SU(2) electrons at fillings 2/5, 2/3 and 5/3 of graphene's N = 1 Landau level, with softened Coulomb repulsion

Electrons with two degenerate flavours on the infinite plane are confined to graphene's N = 1 Landau level, with ν particles per flux quantum. Lengths are in magnetic lengths ℓ, and energies in e²/ℓ. The Coulomb law is softened over a length 1.5. The pair potential is v(r) = 1/√(r² + 2.25), with transform v̂(k) = 2π exp(−1.5k)/k. The level's form factor is F = 1 − (1/4)x, with x = k². We bound ε, the least interaction energy per particle less the uniform mean field, over all flavour states, in this projected model.

Bounds are rounded outwards: lower ones and their terms down, and upper ones (the trial states' energies) up. Gaps and percentages come from the printed numbers.

The guiding centres Rⱼ have a structure factor s = ⟨|Σⱼ exp(ik·Rⱼ)|²⟩/N ≥ 0, averaged over angles and without the mean density's peak. Write x = k² and [f] = ∫s f exp(−x/2) dx. A particle has on average aₘ = 2ν − 2(−1)ᵐ + [Lₘ] ≥ 0 partners of relative angular momentum m, with Laguerre's Lₘ(x). Swapping a pair's flavours gives −(−1)ᵐ, so the SU(2) generators' structure factor, also nonnegative, has moments [Lₘ]′ = 3 − (3/2)aₘ for even m and −3 + (1/2)aₘ for odd m. Pairs of holes can't be negative in number either, so aₘ ≥ 12 − 12/ν for odd m and 4 − 4/ν for even m. With U = (1 − (1/4)x)² v̂/(4π), ε = ε₀ + [U]/2, where ε₀ = −½∫U exp(−x/2) dx = −0.221535, rounded down. Since s ≥ 0, any W ≤ U has [W] ≤ [U], and any Y ≥ 0 has [Y] ≥ 0. A certificate is a W whose moment the constraints bound from below. Interval arithmetic proves each inequality for all x > 0.

ν = 2/5.
W = 0.0097485L₀ + 0.0039425L₁ + 0.000945L₂ + 0.0000155L₃ − 0.000057L₄ + 0.000011L₅ + 0.0000255L₆ + 0.0000155L₇ = 0.0146465 − 0.0059675x + 0.0014675x²/2 − 0.00095x³/6 + 0.000923x⁴/24 − 0.0004895x⁵/120 + 0.000134x⁶/720 − 0.0000155x⁷/5040 ≤ U
Y = 0.000079L₀ + 0.000015L₁ + 0.000038L₂ + 0.000031L₃ + 0.000038L₄ + 0.000022L₅ + 0.000007L₆ − 0.000001L₇ = 0.000229 − 0.000481x + 0.000663x²/2 − 0.000508x³/6 + 0.000218x⁴/24 − 0.000043x⁵/120 + 0.000001x⁷/5040 ≥ 0

x | 0.5 | 1.2 | 2 | 3.1 | 4 | 6.7 | 11.7 | 19.7
U | 0.1874 | 0.0432 | 0.0106 | 0.0010 | 0 | 0.0018 | 0.0032 | 0.0022
W | 0.0118 | 0.0083 | 0.0049 | 0.0010 | −0.0012 | −0.0026 | 0.0031 | −0.0024
Y | 0.0001 | 8×10⁻⁷ | 0.00005 | 0.0001 | 0.0002 | 9×10⁻⁶ | 0.0020 | 0.0054

So [W] − [Y]′ = 0.01307 − 0.029293ν + 0.009867a₀ + 0.003935a₁ + 0.001002a₂ + 0.000036a₆ + 0.000016a₇, and ε ≥ −0.22154 + 0.00067 = −0.22087.

ν = 2/3. No short certificate was found that gains much.

ν = 5/3.
W = 0.024175L₀ + 0.01124L₁ + 0.00394L₂ + 0.00093L₃ = 0.040285 − 0.02191x + 0.00673x²/2 − 0.00093x³/6 ≤ U
Y = 0.00001L₀ ≥ 0

x | 0.5 | 1 | 2.5 | 4 | 7 | 9.5 | 15
U | 0.1874 | 0.0628 | 0.0041 | 0 | 0.0020 | 0.0030 | 0.0029
W | 0.0302 | 0.0216 | 0.0041 | −0.0034 | −0.0014 | 0.0029 | −0.0544
Y | 0.00001 | 0.00001 | 0.00001 | 0.00001 | 0.00001 | 0.00001 | 0.00001

So [W] − [Y]′ ≥ 0.001000 + 0.02419(a₀ − 8/5) + 0.01124(a₁ − 24/5) + 0.00394(a₂ − 8/5) + 0.00093(a₃ − 24/5), and ε ≥ −0.221535 + 0.000500 = −0.221035.

Upper bounds come from Hartree–Fock states with full flavours and one partly filled. Uniform occupation f of a flavour gives its particles fε₀.

State | ν = 2/5 | ν = 2/3 | ν = 5/3
uniform occupation | −0.0886 | −0.1476 | −0.19199
stripes | −0.1922 (period 4.8) | −0.2043 (period 4.9) | −0.21465 (period 4.9)
triangular Wigner crystal | −0.2018 | −0.2112 (of holes) | −0.21743 (of holes)
triangular crystal of 2-particle bubbles | −0.1979 | −0.2067 (of holes) | −0.21560 (of holes)
triangular crystal of 3-particle bubbles | −0.1872 | −0.1977 (of holes) | −0.21200 (of holes)

Optimized lower bounds follow, first from the pair constraints up to a given m, and last with one group of them left out.

Constraints | ν = 2/5 | ν = 2/3 | ν = 5/3 | Time
s ≥ 0 alone | −0.2216 | −0.2216 | −0.22154 | –
m ≤ 1 | −0.2213 | −0.2216 | −0.22136 | 0.04 s
m ≤ 3 | −0.2209 | −0.2216 | −0.22103 | 0.06 s
m ≤ 5 | −0.2209 | −0.2216 | −0.22103 | 0.06 s
m ≤ 7 | −0.2209 | −0.2216 | −0.22103 | 0.08 s
m ≤ 11 | −0.2208 | −0.2216 | −0.22101 | 0.2 s
m ≤ 15 | −0.2207 | −0.2216 | −0.22101 | 0.2 s
m ≤ 19 | −0.2207 | −0.2216 | −0.22101 | 0.3 s
m ≤ 19 without aₘ ≥ 0 | −0.2216 | −0.2216 | −0.22101 | –
m ≤ 19 without the flavour channel | −0.2209 | −0.2216 | −0.22101 | –
m ≤ 19 without hole pairs | – | – | −0.22154 | –

With gaps relative to the best trial energy:
At ν = 2/5, −0.2207 ≤ ε ≤ −0.2018 (9.4%); at maximal polarization, the pair constraints of the one partly filled flavour give ε ≥ −0.2204.
At ν = 2/3, −0.2216 ≤ ε ≤ −0.2112 (4.9%); at maximal polarization, the pair constraints of the one partly filled flavour give ε ≥ −0.2201.
At ν = 5/3, −0.22101 ≤ ε ≤ −0.21743 (1.6%); at maximal polarization, the pair constraints of the one partly filled flavour give ε ≥ −0.22094.

The first amplitudes at the relaxations' optima are uncertified, and 0 means under 0.0005. They're left out for ν = 2/3.

m | 0 | 1 | 2 | 3 | 4 | 5 | 6 | 7
pseudopotential Vₘ | 0.404 | 0.337 | 0.289 | 0.255 | 0.229 | 0.209 | 0.193 | 0.180
ν = 2/5: aₘ with pair constraints | 0 | 0 | 0 | 0.83 | 3.48 | 1.87 | 0 | 0
in the best trial state | 0 | 0.59 | 0 | 2.01 | 0 | 2.12 | 0 | 1.28
ν = 5/3: aₘ with pair constraints | 1.60 | 4.80 | 1.60 | 4.80 | 1.70 | 5.87 | 1.62 | 4.80